Barta and Temple with polynomials for a Coulomb-plus-quadratic potential in a ball

(a) A particle in the unit ball, with ψ = 0 on the boundary, has H = −∇² + V with V = 1/r − 8r² (ħ²/2m = 1). E₀ is its lowest energy. Enclose E₀.
(b) As in (a), with V = 2/r − 8r².
(c) As in (a), with V = 3/r − 8r².

Bounds are rounded outwards (lower ones down, upper ones up), the second level without V is rounded down, and energy variances are rounded up. Gaps and percentages come from the rounded numbers as printed.

(a) The ground state has no node, so work among radial states. Here ∇²ψ = ψ″ + 2ψ′/r, with weight r².

If ψ > 0 inside, Barta's inequality gives E₀ ≥ inf U, where U = Hψ/ψ.

For ψ = (1 − r)(1 + r) = 1 − r², Hψ = 1/r + 6 − r − 8r² + 8r⁴, and
  r(1 − r)(1 + r)(U − 63/8) = 1 − 15r/8 − r² − r³/8 + 8r⁵ = (r − 1/2)²(7/8 + 47r/8 + 8r² + 8r³) + 2(r − 5/8)² + r/32 ≥ 0
so E₀ ≥ 63/8 = 7.875.

For ψ = (1 − r)(1 + 3r/2 − r²) = 1 + r/2 − 5r²/2 + r³, Hψ = 31/2 − 29r/2 − 7r² − 4r³ + 20r⁴ − 8r⁵, and
  (2 − r)(1 − r)(1 + 2r)(U − 25/3) = 43/3 − 112r/3 + 83r²/3 − 74r³/3 + 40r⁴ − 16r⁵ = (r − 2/3)²[r²(56/3 − 16r) + 22r/3 + 853/33] + (980/297)(r − 13/14)² ≥ 0
so E₀ ≥ 25/3 > 8.333.

Without V the second level of this sector is 4π² > 39. As
  r(V + 7) = 1 + 7r − 8r³ = (1 − r)(1 + 8r + 8r²) ≥ 0
H's second level is E₁ ≥ 39 − 7 = 32 = ρ. If E₁ ≥ ρ, then (H − E₀)(H − ρ) ≥ 0, so a state of mean energy η < ρ and variance σ² gives Temple's bounds η − σ²/(ρ − η) ≤ E₀ ≤ η.

For ψ = 1 + 2r/3 − 3r² + 4r³/3, (H − 10)ψ = −1/(3r) + 26/3 − 77r/3 + 70r²/3 − 56r³/3 + 24r⁴ − 32r⁵/3. Averaging over the normalized measure, ⟨rⁿ⟩ = 3/(n + 3). Then
  ‖ψ‖² = ⟨1 + 4r/3 − 50r²/9 − 4r³/3 + 97r⁴/9 − 8r⁵ + 16r⁶/9⟩ = 1 + 1 − 10/3 − 2/3 + 97/21 − 3 + 16/27 = 40/189
  (ψ, (H − 10)ψ) = ⟨−1/(3r) + 76/9 − 170r/9 − 182r²/9 + 769r³/9 − 278r⁴/3 + 832r⁵/9 − 104r⁶ + 64r⁷ − 128r⁸/9⟩ = −1/2 + 76/9 − 85/6 − 182/15 + 769/18 − 278/7 + 104/3 − 104/3 + 96/5 − 128/33 = −61/2310
  ‖(H − 10)ψ‖² = ⟨1/(9r²) − 52/(9r) + 830/9 − 4144r/9 + 3227r²/3 − 4612r³/3 + 17332r⁴/9 − 2288r⁵ + 2016r⁶ − 12544r⁷/9 + 8768r⁸/9 − 512r⁹ + 1024r¹⁰/9⟩ = 1/3 − 26/3 + 830/9 − 1036/3 + 3227/5 − 2306/3 + 2476/3 − 858 + 672 − 6272/15 + 8768/33 − 128 + 1024/39 = 2846/6435
so η = 10 + (−61/2310)/(40/189) = 43451/4400 and σ² = (2846/6435)/(40/189) − (549/4400)² < 2.08. Thus E₀ ≥ 43451/4400 − 2.08/(32 − 43451/4400) > 9.781.

So 9.781 ≤ E₀ ≤ 9.876, a gap of 0.94% of the kinetic energy (10.1). Numerically (uncertified) E₀ ≈ 9.8186. On the same scale the lower bounds 7.875, 8.333 and 9.781 miss it by 19%, 15% and 0.37%, and the upper by 0.57%.

(b) For ψ = (1 − r)(1 + 2r) = 1 + r − 2r², Hψ = 14 − 4r − 8r² − 8r³ + 16r⁴, and
  (1 − r)(1 + 2r)(U − 10) = 4 − 14r + 12r² − 8r³ + 16r⁴ = (r − 1/2)²(16 + 8r + 16r²) ≥ 0
so E₀ ≥ 10.

As
  r(V + 6) = 2 + 6r − 8r³ = (1 − r)(2 + 8r + 8r²) ≥ 0
H's second level is E₁ ≥ 39 − 6 = 33 = ρ.

For ψ = 1 + r − 7r²/2 + 3r³/2, (H − 12)ψ = 11 − 37r + 37r² − 26r³ + 28r⁴ − 12r⁵. Averaging over the normalized measure, ⟨rⁿ⟩ = 3/(n + 3). Then
  ‖ψ‖² = ⟨1 + 2r − 6r² − 4r³ + 61r⁴/4 − 21r⁵/2 + 9r⁶/4⟩ = 1 + 3/2 − 18/5 − 2 + 183/28 − 63/16 + 3/4 = 139/560
  (ψ, (H − 12)ψ) = ⟨11 − 26r − 77r²/2 + 157r³ − 183r⁴ + 325r⁵/2 − 149r⁶ + 84r⁷ − 18r⁸⟩ = 11 − 39/2 − 231/10 + 157/2 − 549/7 + 975/16 − 149/3 + 126/5 − 54/11 = 613/18480
  ‖(H − 12)ψ‖² = ⟨121 − 814r + 2183r² − 3310r³ + 3909r⁴ − 4260r⁵ + 3636r⁶ − 2344r⁷ + 1408r⁸ − 672r⁹ + 144r¹⁰⟩ = 121 − 1221/2 + 6549/5 − 1655 + 11727/7 − 3195/2 + 1212 − 3516/5 + 384 − 168 + 432/13 = 508/455
so η = 12 + (613/18480)/(139/560) = 55657/4587 and σ² = (508/455)/(139/560) − (613/4587)² < 4.49. Thus E₀ ≥ 55657/4587 − 4.49/(33 − 55657/4587) > 11.918.

So 11.918 ≤ E₀ ≤ 12.134, a gap of 2.1% of the kinetic energy (10.3). Numerically (uncertified) E₀ ≈ 12.0177. On the same scale the lower bounds 10.000 and 11.918 miss it by 20% and 0.97%, and the upper by 1.1%.

(c) For ψ = (1 − r)(1 + 2r) = 1 + r − 2r², Hψ = 1/r + 15 − 6r − 8r² − 8r³ + 16r⁴, and
  r(1 − r)(1 + 2r)(U − 35/3) = 1 + 10r/3 − 53r²/3 + 46r³/3 − 8r⁴ + 16r⁵ = r(r − 7/12)²(67/3 + 32r/3 + 16r²) + (257/54)(r − 9/20)² + 29/800 + 37r/2160 ≥ 0
so E₀ ≥ 35/3 > 11.666.

As
  r(V + 5) = 3 + 5r − 8r³ = (1 − r)(3 + 8r + 8r²) ≥ 0
H's second level is E₁ ≥ 39 − 5 = 34 = ρ.

For ψ = 1 + 2r − 5r² + 2r³, (H − 14)ψ = −1/r + 22 − 67r + 68r² − 44r³ + 40r⁴ − 16r⁵. Averaging over the normalized measure, ⟨rⁿ⟩ = 3/(n + 3). Then
  ‖ψ‖² = ⟨1 + 4r − 6r² − 16r³ + 33r⁴ − 20r⁵ + 4r⁶⟩ = 1 + 3 − 18/5 − 8 + 99/7 − 15/2 + 4/3 = 79/210
  (ψ, (H − 14)ψ) = ⟨−1/r + 20 − 18r − 178r² + 471r³ − 522r⁴ + 420r⁵ − 320r⁶ + 160r⁷ − 32r⁸⟩ = −3/2 + 20 − 27/2 − 534/5 + 471/2 − 1566/7 + 315/2 − 320/3 + 48 − 96/11 = 106/1155
  ‖(H − 14)ψ‖² = ⟨1/r² − 44/r + 618 − 3084r + 7569r² − 11128r³ + 12312r⁴ − 12048r⁵ + 9520r⁶ − 5696r⁷ + 3008r⁸ − 1280r⁹ + 256r¹⁰⟩ = 3 − 66 + 618 − 2313 + 22707/5 − 5564 + 36936/7 − 4518 + 9520/3 − 8544/5 + 9024/11 − 320 + 768/13 = 29209/15015
so η = 14 + (106/1155)/(79/210) = 12378/869 and σ² = (29209/15015)/(79/210) − (212/869)² < 5.12. Thus E₀ ≥ 12378/869 − 5.12/(34 − 12378/869) > 13.984.

So 13.984 ≤ E₀ ≤ 14.244, a gap of 2.5% of the kinetic energy (10.5). Numerically (uncertified) E₀ ≈ 14.1458. On the same scale the lower bounds 11.666 and 13.984 miss it by 24% and 1.5%, and the upper by 0.94%.